Consistent marginals for the O'Brien–Fendley chain

Each site n ∈ ℤ has a spin ½, with Pauli matrices Xₙ, Yₙ, Zₙ, and

H = Σₙ [−XₙXₙ₊₁ − Zₙ + 0.25 (ZₙXₙ₊₁Xₙ₊₂ + XₙXₙ₊₁Zₙ₊₂)].

Bound the ground-state energy per site, e, by requiring a cluster's density matrix to look translation invariant.

Gaps and percentages come from the printed, rounded numbers, unless stated otherwise.

On sites 1…4, sharing each term equally among its copies gives

K = −(1/3) (X₁X₂ + X₂X₃ + X₃X₄) − (1/4) (Z₁ + Z₂ + Z₃ + Z₄) + (1/8) (Z₁X₂X₃ + Z₂X₃X₄ + X₁X₂Z₃ + X₂X₃Z₄),

whose translates add up to H. The sectors of K begin at −1.1528 for even parity of the number of steps down from all spins up and −1.066 for odd. So e ≥ −1.1528 (bounds are verified and rounded outwards). Averaged over translations, the true state has the same reduced density matrix (marginal) on sites 1, 2, 3 and on 2, 3, 4, and minimizing ⟨K⟩ under that condition raises the bound to −1.1417. To see what matters, each row below requires one more operator to have the same mean on all its copies in the cluster. Each was picked for its gain and simplicity, from up to 13 tried at that step.

operator | copies' means in the previous optimal density matrix | e ≥ | part of the full gain so far
ZₙZₙ₊₁ | 0.73, 0.58, 0.73 | −1.1452 | 68%
XₙXₙ₊₁ | 0.640, 0.696, 0.640 | −1.1417 | 100%

The multipliers of these conditions add terms that cancel between translates. Rounded, they give the certificate

K′ = −0.4 X₁X₂ − 0.2 X₂X₃ − 0.4 X₃X₄ − 0.25 Z₁ − 0.25 Z₂ − 0.25 Z₃ − 0.25 Z₄ + 0.125 Z₁X₂X₃ + 0.125 Z₂X₃X₄ + 0.125 X₁X₂Z₃ + 0.125 X₂X₃Z₄ + 0.1 Z₁Z₂ − 0.2 Z₂Z₃ + 0.1 Z₃Z₄.

The sectors of K′ begin at −1.1424 for even parity and −1.103 for odd. So e ≥ −1.1424. The last row's −1.1417 uses the multipliers before rounding, in a separate certificate.

On sites 1…5, equal shares give −1.1442, and equal marginals on 1…4 and on 2…5 give −1.1281.

operator | copies' means in the previous optimal density matrix | e ≥ | part of the full gain so far | lost if only this row is dropped (from unrounded values)
ZₙZₙ₊₁ | 0.69, 0.56, 0.56, 0.69 | −1.1346 | 60% | 0.2%
Zₙ | 0.68, 0.60, 0.58, 0.60, 0.68 | −1.1313 | 80% | 32%
XₙXₙ₊₁ | 0.648, 0.626, 0.626, 0.648 | −1.1282 | 99% | 19%

Rounded, the multipliers of these conditions give

K″ = −0.15 X₁X₂ − 0.35 X₂X₃ − 0.35 X₃X₄ − 0.15 X₄X₅ − 0.1 Z₁ − 0.2 Z₂ − 0.4 Z₃ − 0.2 Z₄ − 0.1 Z₅ + 0.1 Z₁X₂X₃ + 0.05 Z₂X₃X₄ + 0.1 Z₃X₄X₅ + 0.1 X₁X₂Z₃ + 0.05 X₂X₃Z₄ + 0.1 X₃X₄Z₅.

The multiplier of ZₙZₙ₊₁ rounds to zero. The sectors of K″ begin at −1.1289 for even parity and −1.101 for odd. So e ≥ −1.1289. The last row's −1.1282 uses the multipliers before rounding, and the full −1.1281 uses all the conditions, in separate certificates.

Matrix-product states of bond dimension χ give e ≤ −1.103 (χ = 2), −1.104 (χ = 4) and −1.105 (χ = 8 to 32). The best product state found has −1.0741, so the correlation energy is about 0.0309. The table's three lower bounds impose no condition, equal means for the terms of H, and equal marginals. The gap from the third to −1.105 is given relative to the correlation energy.

cluster | states | no condition | terms of H | marginals | gap | time
1, 2, 3 | 8 | −7/6 | −7/6 | −7/6 | 200% | 0.4 s
1…4 | 16 | −1.1528 | −1.1417 | −1.1417 | 119% | 0.02 s
1…5 | 32 | −1.1442 | −1.1281 | −1.1281 | 75% | 0.03 s
1…6 | 64 | −1.139 | −1.121 | −1.121 | 52% | 0.05 s
1…7 | 128 | −1.136 | −1.117 | −1.117 | 39% | 0.6 s

Hence −1.117 ≤ e ≤ −1.105. The lower bound comes from the marginals on sites 1…7, by a separate certificate that is not printed. On sites 1…7, operators outside H add nothing to the digits of −1.117.

uncertified mean | optimum on 4 spins | on 7 | trial state
XₙXₙ₊₁ | 0.647 | 0.634 | 0.629
Zₙ | 0.647 | 0.634 | 0.629
ZₙXₙ₊₁Xₙ₊₂ | 0.306 | 0.304 | 0.306
XₙXₙ₊₁Zₙ₊₂ | 0.306 | 0.304 | 0.306
ZₙZₙ₊₁ | 0.617 | 0.573 | 0.555

The optimum has entropy under 0.01 bits on sites 1…4 but 0.67 on 1, 2, 3, a drop that no translation-invariant state can have. On 1…7 the drop is 0.69 bits.

With coefficient g on O = XₙXₙ₊₁Zₙ₊₂, equal marginals within sites 1…6 and freshly optimized trial states with χ ≤ 16 give:

g | e ≥ | e ≤ | product state | gap | ⟨O⟩ at the optimum | in the trial state
0.125 | −1.160 | −1.144 | −1.114 | 53% | 0.321 | 0.323
0.25 | −1.121 | −1.105 | −1.0741 | 52% | 0.303 | 0.306
0.375 | −1.085 | −1.068 | −1.041 | 63% | 0.279 | 0.282
0.5 | −1.052 | −1.035 | −1.018 | 100% | 0.249 | 0.246
0.75 | −1.000001 | −0.999999 | −1.000000 | too little correlation energy | −0.037 | 0.000